Handy–Bessis bounds for the potential 3/r + r (three dimensions, ℓ = 2)

A particle in three dimensions has H = ½p² + V(r), with V = 3/r + r and ħ = m = 1. Its angular momentum is ℓ = 2. Bound the lowest level of this sector, E₀.

Bounds, including derived ones, are rounded outwards (lower ones down, upper ones up). Widths and widening factors come from the printed numbers.

The reduced radial function u obeys −0.5u″ + Uu = Eu, with U = 3r⁻² + 3r⁻¹ + r, and vanishes at the origin like r³. The lowest state has no node, so μₜ = ∫rᵗ Gu dr, with G = r³, are the moments of a positive measure. For a test function Gh, (H − E)Gh = GR with
  R = −0.5h″ − 3r⁻¹h′ + (r + 3r⁻¹ − E)h.
At E = E₀, ∫GRu dr = 0. Taking h = rᵗ gives
  μₜ₊₁ − Eμₜ + 3μₜ₋₁ − 0.5t(t + 5)μₜ₋₂ = 0
With μ₀ = 1, in terms of E and μ₁,
  μ₋₁ = (E − μ₁)/3
  μ₂ = −3 + E − μ₁ + Eμ₁
  μ₃ = 7 − 3E + E² − 3μ₁ − Eμ₁ + E²μ₁
  μ₄ = 9 + 4E − 3E² + E³ + 15μ₁ − 6Eμ₁ − E²μ₁ + E³μ₁
  μ₅ = −75 + 36E + E² − 3E³ + E⁴ − 9μ₁ + 36Eμ₁ − 9E²μ₁ − E³μ₁ + E⁴μ₁

Their Hankel matrix must be positive, also when weighted by r⁻¹. For instance,
  μ₂ − μ₁² = −3 + E − μ₁ + Eμ₁ − μ₁² ≥ 0
  μ₁μ₃ − μ₂² = −9 + 6E − E² + μ₁ + 5Eμ₁ − E²μ₁ − 4μ₁² + Eμ₁² ≥ 0
Where that fails, some h has R > 0, which the integral above forbids at E₀. At E = 4.33,
  h = r³ + 500r² − 4600r + 11200
  h′ = 3r² + 1000r − 4600
  h″ = 6r + 1000
  R = r⁴ + 495.67r³ − 6762r² + 32606r − 65796 + 47400r⁻¹
R is positive for r > 0, with minimum 37 at r ≈ 2.08. As h > 0 too, the local energy E + R/h exceeds E, and E₀ > 4.33 (Barta).
At E = 4.77,
  h = r⁷ + 2000r⁶ − 56000r⁵ + 630000r⁴ − 3580000r³ + 10360000r² − 12640000r + 1647000
  h′ = 7r⁶ + 12000r⁵ − 280000r⁴ + 2520000r³ − 10740000r² + 20720000r − 12640000
  h″ = 42r⁵ + 60000r⁴ − 1120000r³ + 7560000r² − 21480000r + 20720000
  R = r⁸ + 1995.23r⁷ − 65537r⁶ + 903078r⁵ − 6819100r⁴ + 30726600r³ − 84137200r² + 135979800r − 118296190 + 42861000r⁻¹
R is positive for r > 0, with minimum 2500 at r ≈ 3.21. Here h changes sign at r ≈ 0.147 and 4.69. Kept only where h < 0, so that hR < 0, the test function is a trial state of energy below E, so E₀ < 4.77.
The table has the best bounds found as more moments are used, each with an exactly checked h. Diagonalization guides the search for E. The interval's width is relative to the first excitation energy in this sector, E₁ − E₀ ≈ 0.934.

moments up to | matrix size | E₀ | width | seconds
r² | 2 | ≥ 3.45 | — | 0.02
r⁴ | 3 | ≥ 4.36 | — | 0.03
r⁶ | 4 | [4.58, 5.80] | 1.3 | 0.04
r⁸ | 5 | [4.63, 4.75] | 0.13 | 0.03
r¹⁰ | 6 | [4.654, 4.696] | 0.045 | 0.04
r¹² | 7 | [4.6842, 4.6914] | 0.0077 | 0.06
r¹⁴ | 8 | [4.68606, 4.6883] | 0.0024 | 0.06
r¹⁶ | 9 | [4.68616, 4.68656] | 4.3×10⁻⁴ | 0.08
r²⁰ | 11 | [4.686440, 4.686460] | 2.1×10⁻⁵ | 0.1
r²⁴ | 13 | [4.6864454, 4.68644619] | 8.5×10⁻⁷ | 0.2
r²⁸ | 15 | [4.686445984, 4.686446013] | 3.1×10⁻⁸ | 0.3

With moments up to r¹⁰: leaving out the matrix weighted by r⁻¹ widens the interval to [4.648, 4.697], by a factor of 1.17. Any positive factor may multiply both the measure and the test function, which changes the recursion. With moments up to r¹⁰, and factors scaled to the diagonalized state's size:

factor | E₀ | width
exp(−0.5r) | [4.6834, 4.697] | 0.015
exp(−1.3r) | [4.6844, 4.68685] | 0.0026
exp(−3r) | [4.68614, 4.6876] | 0.0016

With the factor exp(−3r),
  R = −0.5h″ + (3 − 3r⁻¹)h′ + (r − 4.5 + 12r⁻¹ − E)h
  μₜ₊₁ − [4.5 + E]μₜ + 3(t + 4)μₜ₋₁ − 0.5t(t + 5)μₜ₋₂ = 0
At E = 4.67,
  h = r⁵ − 2r⁴ + 3r³ + 0.4r² − 1.4r + 0.97
  h′ = 5r⁴ − 8r³ + 9r² + 0.8r − 1.4
  h″ = 20r³ − 24r² + 18r + 0.8
  R = r⁶ − 11.17r⁵ + 48.34r⁴ − 100.11r³ + 93.932r² − 14.992r − 32.6949 + 15.84r⁻¹
R is positive for r > 0, with minimum 0.019 at r ≈ 1.81. Also h > 0, so E₀ > 4.67.
At E = 4.689,
  h = r⁷ − 10.5r⁶ + 33.4r⁵ − 73r⁴ + 68r³ − 42r² − 0.9r + 3.46
  h′ = 7r⁶ − 63r⁵ + 167r⁴ − 292r³ + 204r² − 84r − 0.9
  h″ = 42r⁵ − 315r⁴ + 668r³ − 876r² + 408r − 84
  R = r⁸ − 19.689r⁷ + 162.8845r⁶ − 736.9126r⁵ + 1987.097r⁴ − 3253.852r³ + 3127.038r² − 1560.2699r + 248.70606 + 44.22r⁻¹
R is positive for r > 0, with minimum 0.029 at r ≈ 1.70. Here h changes sign at r ≈ 0.349 and 7.06, so E₀ < 4.689.

moments up to | E₀ with this factor | width | seconds
r² | ≥ 2.99 | — | 0.02
r⁴ | [4.28, 6.77] | 2.7 | 0.04
r⁶ | [4.672, 4.86] | 0.20 | 0.04
r⁸ | [4.673, 4.6882] | 0.016 | 0.04
r¹⁰ | [4.68614, 4.6876] | 0.0016 | 0.04
r¹² | [4.68637, 4.686485] | 1.2×10⁻⁴ | 0.05
r¹⁴ | [4.6864420, 4.6864510] | 9.6×10⁻⁶ | 0.07
r¹⁶ | [4.68644562, 4.68644634] | 7.7×10⁻⁷ | 0.08
r²⁰ | [4.686445988, 4.686445994] | 6.4×10⁻⁹ | 0.1

Perturbation theory about the Coulomb potential −3.9/r, whose lowest state is r³ exp(−1.3r), multiplies that state by 1 + h₁ + h₂ + …, with
  h₁ = (299r − 50r²)/130
  h₂ = (39665307r² − 13859300r³ + 1267500r⁴)/17136600
Its partial sums, of the terms as rounded, compare with the best bounds on E₀ as follows.

order | energy term | sum | (sum − nearer bound)/(E₁ − E₀)
0 and 1 | 12577/2600 ≈ 4.837 | 4.837 | 0.16
2 | ≈ −0.333 | 4.504 | −0.20
3 | ≈ 0.565 | 5.069 | 0.41
4 | ≈ −1.941 | 3.128 | −1.7
5 | ≈ 10.939 | 14.067 | 10

Let E* be the lowest level for ℓ = 3. With test functions r⁴ exp(−3r) h,
  R = −0.5h″ + (3 − 4r⁻¹)h′ + (r − 4.5 + 15r⁻¹ − E)h
  μₜ₊₁ − [4.5 + E]μₜ + 3(t + 5)μₜ₋₁ − 0.5t(t + 7)μₜ₋₂ = 0
  μ₋₁ = (9 + 2E − 2μ₁)/30
  μ₂ = (−504 + 8E + 127μ₁ + 30Eμ₁)/30
  μ₃ = (−3996 − 936E + 16E² − 117μ₁ + 524Eμ₁ + 60E²μ₁)/60
At E = 5.1,
  h = r⁵ − 5r³ + 17r² − 17r + 7.4
  h′ = 5r⁴ − 15r² + 34r − 17
  h″ = 20r³ − 30r + 34
  R = r⁶ − 9.6r⁵ + 25r⁴ + 35r³ − 300.2r² + 602.6r − 530.04 + 179r⁻¹
R is positive for r > 0, with minimum 0.59 at r ≈ 3.37. Also h > 0, so E* > 5.1.
At E = 5.1276,
  h = r⁷ − 10r⁶ + 26r⁵ − 36r⁴ − 39r³ + 122r² − 139.2r + 50.9
  h′ = 7r⁶ − 60r⁵ + 130r⁴ − 144r³ − 117r² + 244r − 139.2
  h″ = 42r⁵ − 300r⁴ + 520r³ − 432r² − 234r + 244
  R = r⁸ − 19.6276r⁷ + 158.276r⁶ − 665.3176r⁵ + 1477.5936r⁴ − 1254.5236r³ − 1457.7672r² + 4538.06192r − 4093.64484 + 1320.3r⁻¹
R is positive for r > 0, with minimum 0.037 at r ≈ 2.00. Here h changes sign at r ≈ 0.596 and 7.13, so E* < 5.1276.
Moments up to r²⁰ put E* in [5.125863138, 5.125863146], and E* − E₀ in [0.439417144, 0.439417158].